Casimir bounds for Cu₆ as a 6-site fragment of the kagome lattice

All 6 sites are Cu²⁺ (s = 1/2). H = Σ J Sᵢ·Sⱼ over 6 bonds (model values, cm⁻¹):
J = 30 on 2–3, 3–4, 4–5, 4–6
J = 20 on 1–2, 5–6
Bound E₀, the lowest of its 64 energies, by splitting H into solvable pieces.

Bounds are rounded outwards (lower ones down, upper ones up). Gaps, the slack and its shares come from the printed numbers.

If H is a sum of pieces, E₀ is at least the sum of their lowest eigenvalues. S(A) sums the spins on the sites A, so S(A)² = Σ s(s+1) + 2Σ Sᵢ·Sⱼ. Two such spins of sizes a and b, coupled to c (written a ⊗ b → c), have S(A)·S(B) = [c(c+1) − a(a+1) − b(b+1)]/2. Images are under (5 6).

Minimizing each bond, E₀ ≥ −2×20×(1/2)×(1/2 + 1) − 4×30×(1/2)×(1/2 + 1) = −120. That would need S₄·S(3,5,6) = −3×0.75 = −2.25, below its minimum −1.25.

A star is a site with some of its neighbours. A linear program shares the couplings among stars:
  20 S₄·S(3,5,6) ≥ −20×(1/2)×(3/2 + 1) = −25
  20 S₂·S(1,3) ≥ −20×(1/2)×(1 + 1) = −20
  10 S₃·S(2,4) ≥ −10×(1/2)×(1 + 1) = −10
  10 S₅·S(4,6) ≥ −10×(1/2)×(1 + 1) = −10; likewise S₆·S(4,5)
Pairs in several pieces get their full J: 20 + 10 = 30 on 2–3, 3–4, 4–5; 2×10 = 20 on 5–6 (and pairs equivalent by symmetry). So E₀ ≥ −25 − 20 − 10 − 2×10 = −75. No weights do better: ⟨Sᵢ·Sⱼ⟩ = −0.25 on 1–2, 3–4; −0.75 on 2–3; −0.5 on 4–5, 4–6, 5–6 obeys all such inequalities at this energy. But it makes S(4,5,6)² = 2.25 + 2×(−3×0.5) = −0.75, below its minimum 0.75.

Adding triangles:
  20 S₂·S(1,3) ≥ −20×(1/2)×(1 + 1) = −20
  10 S₃·S(2,4) ≥ −10×(1/2)×(1 + 1) = −10
  10 S₄·S(3,5) ≥ −10×(1/2)×(1 + 1) = −10; likewise S₄·S(3,6)
  10 S(4,5,6)² ≥ 10×(1/2)×(3/2) = 7.5
Pairs in several pieces get their full J: 20 + 10 = 30 on 2–3, 4–5; 3×10 = 30 on 3–4 (and pairs equivalent by symmetry). Subtract the squares' s(s+1) terms, 30×0.75 = 22.5. So E₀ ≥ −20 − 10 − 2×10 + 7.5 − 22.5 = −65.

S(A)², S(B)² and S(A)·S(B) commute, so mixed pieces are solvable too, bonded or not:
  20 S₄·S(3,5,6) + (10/3) S(3,5,6)² is least at 1/2 ⊗ 3/2 → 1: 20×(−5/4) + (10/3)×(15/4) = −25/2
  10 S(1,2,3)² ≥ 10×(1/2)×(3/2) = 15/2
  10 S₃·S(2,4) ≥ −10×(1/2)×(1 + 1) = −10
  −(20/3) S₃·S(5,6) + (5/3) S(5,6)² is least at 1/2 ⊗ 1 → 3/2: −(20/3)×(1/2) + (5/3)×2 = 0
  5 S(4,5,6)² ≥ 5×(1/2)×(3/2) = 15/4
  −20 S₁·S₃ ≥ −20×(1/2)×(1/2) = −5
Pairs in several pieces get their full J: 20 − 20 = 0 on 1–3; 20 + 10 = 30 on 2–3, 3–4, 4–5; 20/3 − 20/3 = 0 on 3–5; 10 + 20/3 + 10/3 = 20 on 5–6. Subtract the squares' s(s+1) terms, (175/3)×(3/4) = 175/4. So E₀ ≥ −25/2 + 15/2 − 10 + 15/4 − 5 − 175/4 = −60.

Any state's mean energy bounds E₀ from above. A collinear state with 2, 4 down frustrates 5–6 and gives −4×7.5 − 5 + 5 = −30. In a coupled state Sᵢ acts as gᵢS(A) (projection theorem), with g = 1 at first. Joining A to B adds the energy K times the product S(A)·S(B), where K = Σ J gᵢgⱼ over the bonds between them:
  Align S(1,3) to 1: g = 1/2.
  Align S(2,4) to 1: g = 1/2.
  S₅ with S₆, 1/2 ⊗ 1/2 → 0: product (0 − 0.75 − 0.75)/2 = −0.75, K = 20, energy −15.
  S(1,3) with S(2,4), 1 ⊗ 1 → 0: product (0 − 2 − 2)/2 = −2, K = 20×(1/2)×(1/2) + 2×30×(1/2)×(1/2) = 20, energy −40.
So E₀ ≤ −15 − 40 = −55, with S = 0.

method | certified E₀ | relative gap to −56.7944
6 bonds | ≥ −120.000 | 111%
+ 8 stars | ≥ −75.000 | 32%
+ 1 triangle | ≥ −65.000 | 14%
6 pieces as above | ≥ −60.000 | 5.6%
SDP, ⟨O†O⟩ ≥ 0 for O linear in the spins (11 moments, <0.1 s) | ≥ −91.876 | 62%
SDP, O quadratic (38 moments, <0.1 s) | ≥ −56.7945 | <0.001%
collinear | ≤ −30.000 | 47%
coupled | ≤ −55.000 | 3.2%
diagonalization (blocks ≤ 9, <0.1 s) | −56.7945 to −56.7944 | 0

Uncertified ⟨Sᵢ·Sⱼ⟩, averaged over images, in the ground state (coupled state in brackets): −0.651 (−0.500) on 1–2, −0.307 (−0.500) on 2–3, −0.651 (−0.500) on 3–4, 0.000 (0.000) on 4–5, −0.750 (−0.750) on 5–6. The last split's slack, −56.7944 + 60 = 3.2056, divides among its pieces by how far their means in that state (from unrounded correlations) exceed their minima:
piece | mean | minimum | share with images
20 S₄·S(3,5,6) + (10/3) S(3,5,6)² | −10.53 | −12.5 | 61%
−20 S₁·S₃ | −4.18 | −5 | 26%
10 S₃·S(2,4) | −9.59 | −10 | 13%
10 S(1,2,3)² | 7.5 | 7.5 | 0%
−(20/3) S₃·S(5,6) + (5/3) S(5,6)² | 0 | 0 | 0%
5 S(4,5,6)² | 3.75 | 3.75 | 0%

Diagonalization finds S = 0 for the ground state. It puts other total spins, led by 1, above −55.467, so at least 1.3274 cm⁻¹ higher.